A Landau-level droplet of seven spin-polarized fermions at L = 47 with inverse-square repulsion: bounds from smaller clusters

Seven spin-polarized fermions in the plane are restricted to one Landau level, with orbitals of angular momentum 0, 1, 2, … and total angular momentum L = 47, which leaves 1,009 states. A pair of relative angular momentum m (odd) has the energy V_m = 1/m, which is 1/r² in the lowest level, scaled. Bound the least interaction energy E.

Bounds are rounded outwards (lower ones down, upper ones up), the certificate's constant down, and the first term of each S(x) up. Gaps come from the printed numbers.

The energy is Σ V_m n_m, where n_m ≥ 0 is the mean number of pairs with that m, so conditions on the n_m bound it from below. The m of the 21 pairs sum to 7/2 times the part of L that isn't in the centre of mass, so Σ m n_m ≤ 7·47/2 = 164.5, a mean m ≤ 47/6. The optimum, on the convex hull of V_m, is n₇ = 12.25 and n₉ = 8.75, with V₇ = 1/7 and V₉ = 1/9, so E ≥ 12.25·(1/7) + 8.75·(1/9) → 2.72.

The guiding-centre structure factor at wave number √x is a mean square. Averaged over directions, that says S(x) = 3.5 exp(x/2) + Σ n_m L_m(x) ≥ 0, with Laguerre's L_m. With the first term rounded up, that optimum has S(0.4) ≈ 4.28 + 12.25·(−0.458) + 8.75·(−0.492) ≈ −5.6. Imposing it at 19 points up to x = 5 gives 3.97, at n₃ ≈ 5.35, n₅ ≈ 8.63 and n₁₅ ≈ 7.02 (rounded afterwards). The rounded certificate is V_m ≥ 0.4503 − 0.0259 m + 0.272 L_m(0.5) for m = 1, 3, …, 47, so E ≥ 21·0.4503 − 0.0259·164.5 − 0.272·4.5 ≥ 3.97.

Clusters give another bound. Let e_k(M) be the least energy of k particles with angular momentum M. Any k of the seven have the same energy per pair as the whole, and a mean internal M ≤ 47(k − 1)/6, so the lower convex hull of e_k over all M ≤ 47 bounds that energy. Only M near the mean are listed, but the hull also takes in the others, bounded by diagonalization or by the hull for k − 1.
k = 3, mean M ≤ 47/3: for M = 11 to 20, e₃ ≥ 0.7236, 0.55, 0.55, 0.5452, 0.4305, 0.4305, 0.4269, 0.3541, 0.3541, 0.3525. The hull rests on M = 15 and 18, so E ≥ (21/3)·[(7/9)·0.4305 + (2/9)·0.3541] ≥ 2.89.
k = 4, mean M ≤ 47/2: for M = 19 to 28, e₄ ≥ 1.2795, 1.2419, 1.1829, 1.026, 1.026, 1.0003, 0.9858, 0.8515, 0.8515, 0.836. The hull rests on M = 22 and 26, so E ≥ (21/6)·[(5/8)·1.026 + (3/8)·0.8515] ≥ 3.36.
k = 5, mean M ≤ 94/3: for M = 27 to 36, e₅ ≥ 2.3918, 2.3442, 2.2767, 1.886, 1.886, 1.8474, 1.793, 1.7016, 1.6082, 1.6082. The hull rests on M = 30 and 35, so E ≥ (21/10)·[(11/15)·1.886 + (4/15)·1.6082] ≥ 3.80.
k = 6, mean M ≤ 235/6: for M = 35 to 44, e₆ ≥ 3.6049, 3.6049, 3.5864, 3.5271, 3.1464, 3.077, 3.077, 3.0356, 2.9664, 2.8743. The hull rests on M = 39 and 45, so E ≥ (21/15)·[(35/36)·3.1464 + (1/36)·2.5418] ≥ 4.38.

From above, the best single configuration, in the orbitals 0, 5, 6, 7, 8, 9, 12, has n₁, n₃, …, n₁₅ ≈ 2.96, 4.37, 3.40, 2.06, 1.53, 1.74, 1.92, 1.38 and, from all its unrounded n_m, E ≤ 6.05. Diagonalization gives 1.47, 5.90, 3.38, 1.98, 1.82, 1.77, 1.45, 1.04 and E ≤ 5.06.
bound | largest matrix | E ≥ | gap/5.06 | time
pairs | 1 | 2.72 | 46% | –
pairs and S(x) | 1 | 3.97 | 22% | 20 ms
k = 3 | 33 | 2.89 | 43% | 10 ms
k = 4 | 225 | 3.36 | 34% | 60 ms
k = 5 | 1342 | 3.80 | 25% | 2 s
k = 6 | 1540 | 4.38 | 13% | 2 s

For L = 44 to 49, the best of these methods, rerun at each L (reaching k = 6, 6, 6, 6, 5 and 4, with clusters capped at 1,600 states), put E in [4.77, 5.50], [4.64, 5.07], [4.51, 5.07], [4.38, 5.06], [3.88, 4.93], [3.79, 4.76].